Choosing moments to bound the energy of an acyclic C₁₁H₁₃ radical in the Pariser–Parr–Pople model

The molecule is C₁₁H₁₃, with the SMILES [CH2]C(C=CC=C)=CC=CC=C. Its 11 carbons, numbered in that order, have one π orbital each, and the 10 bonds are 1–2–3–4–5–6, 7–8–9–10–11 and 2–7. The Hamiltonian is H = −t Σ hᵢⱼ + U Σ nᵢ↑nᵢ↓ + Σ Vᵢⱼ(nᵢ − 1)(nⱼ − 1), where hᵢⱼ = Σσ (c†ᵢσ cⱼσ + h.c.) hops along a bond. Here t = 2.4 eV and U = 11.26 eV. The geometry is idealized as flat, with bonds of 1.4 Å and 120° angles; 7–2–3–4, 3–2–7–8, 2–3–4–5, 3–4–5–6, 2–7–8–9, 7–8–9–10 and 8–9–10–11 are trans. The last sum has each pair of atoms once. At r Å apart, Vᵢⱼ is Ohno's form U/√(1 + (Ur/14.4)²) rounded to 0.01 eV, which at the shortest distances gives 7.59 eV at 1.40 Å, 5.25 eV at 2.425 Å and 4.68 eV at 2.80 Å.

E₀ is the lowest energy of this finite lattice model with 11 π electrons. Which of nine families of constraints raise a lower bound on it most?

Bounds are rounded outwards (lower ones down, upper ones up). Unless stated otherwise, gaps and percentages come from the printed numbers.

The Hückel levels are ±4.886, ±4.058, ±3.394, ±2.122, ±1.115 and 0 eV, so 11 free electrons leave an open shell, with one in the orbital at 0 eV, at a total of −31.15 eV. With the interaction, the best determinant found gives E₀ ≤ −20.3769 eV, and a Lanczos vector of spin 1/2 over 213,444 determinants gives E₀ ≤ −21.8670 eV. Their difference, 1.4901 eV, serves as the correlation energy.

A ground state chosen with total Sᶻ = ½ makes the matrix ⟨A†B⟩ positive semidefinite for A, B in any list of operators, and has ⟨A†(Σnᵢ − 11)⟩ = ⟨A†(Sᶻ − ½)⟩ = 0, so the least ⟨H⟩ under these conditions is a lower bound. The first list has 1, cᵢσ, nᵢ, nᵢ↑nᵢ↓, cᵢ↑cᵢ↓, the spins Sᵢ and their adjoints. Averaging over particle–hole conjugation leaves 462 unknown moments, and the bound is −31.1494 eV, which up to rounding is no better than dropping the interaction. No state has the optimal moments found. They make atom 5 empty, single and double with probabilities p₀ = 0.000, p₁ = 1.000 and p₂ = 0.000, for which Cauchy–Schwarz limits √(⟨h₄₅⟩² + ⟨h₅₆⟩²) to √(8p₁)(√p₀ + √p₂) = 0.00, yet they have √(0.952² + 1.752²) = 1.99.

At atom 2 the equations of motion are
  [c₂↑, H] = −2.4c₁↑ − 2.4c₃↑ − 2.4c₇↑ + 11.26n₂↓c₂↑ + φc₂↑,
  [n₂↓c₂↑, H] = 11.26n₂↓c₂↑ + φn₂↓c₂↑ − 2.4(n₂↓c₁↑ − S⁻₂c₁↓ + c†₁↓c₂↑c₂↓) − 2.4(n₂↓c₃↑ − S⁻₂c₃↓ + c†₃↓c₂↑c₂↓) − 2.4(n₂↓c₇↑ − S⁻₂c₇↓ + c†₇↓c₂↑c₂↓),
where φ = 7.59(n₁ − 1) + 7.59(n₃ − 1) + 7.59(n₇ − 1) + 5.25(n₄ − 1) + … is the potential of the other atoms.
They suggest some of these nine candidates, each taken together with adjoints, spin-rotated images and i ↔ j:
- Hubbard operators: nᵢ↓cᵢ↑ on the 11 atoms
- bond hops: c†ᵢσ cⱼσ′ on the 10 bonds
- bond pairs: cᵢσ cⱼσ′ on the 10 bonds
- spin-dressed electrons: Sᶻᵢcⱼ↑ + S⁻ᵢcⱼ↓ on the 10 bonds
- charge-dressed electrons: nᵢcⱼ↑ on the 10 bonds
- spin twists: Sᵢ×Sⱼ on the 10 bonds
- spin-dressed Hubbard operators: Sᶻᵢ(nⱼ↓ − ½)cⱼ↑ + S⁻ᵢ(nⱼ↑ − ½)cⱼ↓ on the 10 bonds
- distant spin dressings: Sᶻᵢcₖ↑ + S⁻ᵢcₖ↓ on the 10 pairs i, k two bonds apart
- two-site density matrices: ρ ⪰ 0 on the 10 bonds

Each round tries every candidate left. The table gives the share of the remaining gap that it closes, and the best is kept. A row ends when its family is kept, and too large means over 3500 moments. We stop after six rounds. Figures for sets whose bounds aren't printed use unrounded values.

candidate | round 1 | round 2 | round 3 | round 4 | round 5 | round 6
Hubbard operators | 61% | 5% | 8% | 27%
bond hops | 89%
bond pairs | 40% | 5% | 17% | 23% | 11%
spin-dressed electrons | 0% | 15%
charge-dressed electrons | 45% | 13% | 22%
spin twists | 0% | 1% | 1% | 4% | 3% | 3%
spin-dressed Hubbard operators | 0.1% | 0% | 1% | 3% | too large | too large
distant spin dressings | 0% | 1% | 1% | 4% | too large | too large
two-site density matrices | 31% | 1% | 11% | 7% | 5% | 1%

round | added | moments | largest block | seconds for the kept set | E₀ ≥ | gap/correlation energy
1 | bond hops | 1092 | 42 | 1.5 | −22.8479 | 66%
2 | spin-dressed electrons | 1422 | 42 | 3.5 | −22.6965 | 56%
3 | charge-dressed electrons | 2032 | 51 | 8.0 | −22.5178 | 44%
4 | Hubbard operators | 2527 | 62 | 11 | −22.3423 | 32%
5 | bond pairs | 2722 | 62 | 11 | −22.2923 | 29%
6 | spin twists | 3062 | 62 | 18 | −22.2778 | 28%

The Hubbard operators work together with the charge-dressed electrons: they raise the bound by 0.063 eV in round 3, but by 0.1755 eV in round 4. Once the bond hops are in, the gain from Hubbard operators falls from 5.652 eV to 0.045 eV. Leaving one family out of the final set multiplies its gap by 3.7 (bond hops), 1.57 (spin-dressed electrons), 1.47 (charge-dressed electrons), 1.17 (Hubbard operators), 1.13 (bond pairs) and 1.04 (spin twists).

Here are some uncertified moments of the optima found, beside the trial state's. Some spin correlations are left out.

moment | round 1 | round 2 | round 6 | trial state
⟨n₁↑n₁↓⟩ | 0.128 | 0.121 | 0.124 | 0.139
⟨n₂↑n₂↓⟩ | 0.194 | 0.203 | 0.200 | 0.200
⟨n₃↑n₃↓⟩ | 0.170 | 0.176 | 0.172 | 0.176
⟨n₄↑n₄↓⟩ | 0.174 | 0.176 | 0.175 | 0.180
⟨n₅↑n₅↓⟩ | 0.179 | 0.180 | 0.179 | 0.182
⟨h₁₂⟩ | 1.382 | 1.335 | 1.350 | 1.457
⟨h₂₃⟩ | 0.952 | 0.920 | 0.843 | 0.741
⟨h₂₇⟩ | 1.000 | 0.981 | 0.953 | 0.882
⟨h₃₄⟩ | 1.439 | 1.476 | 1.519 | 1.576
⟨h₄₅⟩ | 0.970 | 0.936 | 0.863 | 0.797
⟨S₁·S₂⟩ | – | −0.272 | −0.295 | −0.328
⟨S₂·S₃⟩ | – | −0.116 | −0.122 | −0.087
⟨S₂·S₇⟩ | – | −0.140 | −0.159 | −0.132
⟨S₃·S₄⟩ | – | −0.322 | −0.359 | −0.371

The mean occupations per one-electron orbital, each rounded on its own, are:

level | round 1 | round 2 | round 6 | trial state
−4.886 | 1.959 | 1.966 | 1.970 | 1.968
−4.058 | 1.975 | 1.961 | 1.960 | 1.958
−3.394 | 1.970 | 1.953 | 1.945 | 1.936
−2.122 | 1.962 | 1.933 | 1.899 | 1.883
−1.115 | 1.860 | 1.872 | 1.805 | 1.826
0.000 | 1.000 | 1.000 | 1.000 | 1.000
1.115 | 0.140 | 0.128 | 0.195 | 0.174
2.122 | 0.038 | 0.067 | 0.102 | 0.116
3.394 | 0.030 | 0.047 | 0.055 | 0.064
4.058 | 0.025 | 0.039 | 0.040 | 0.043
4.886 | 0.041 | 0.033 | 0.030 | 0.032

With the multipliers checked in interval arithmetic, the families kept give −22.2778 ≤ E₀ ≤ −21.8670 eV. For the plain Hubbard model on the same graph, in units of t, here is the bracket with the first list and Hubbard operators, and the share of it that one more family closes.

model | Hubbard, U = 1t | Hubbard, U = 2t | Hubbard, U = 4t
E₀ ≤ | −10.526 | −8.544 | −5.837
E₀ ≥ | −10.704 | −9.022 | −6.695
bond hops | 6% | 13% | 13%
bond pairs | 0% | 0% | 0%
spin-dressed electrons | 56% | 58% | 57%
charge-dressed electrons | 25% | 20% | 18%
spin twists | 0% | 0% | 0%
spin-dressed Hubbard operators | 15% | 18% | 28%
distant spin dressings | 43% | 37% | 29%
two-site density matrices | 0% | 0% | 0.1%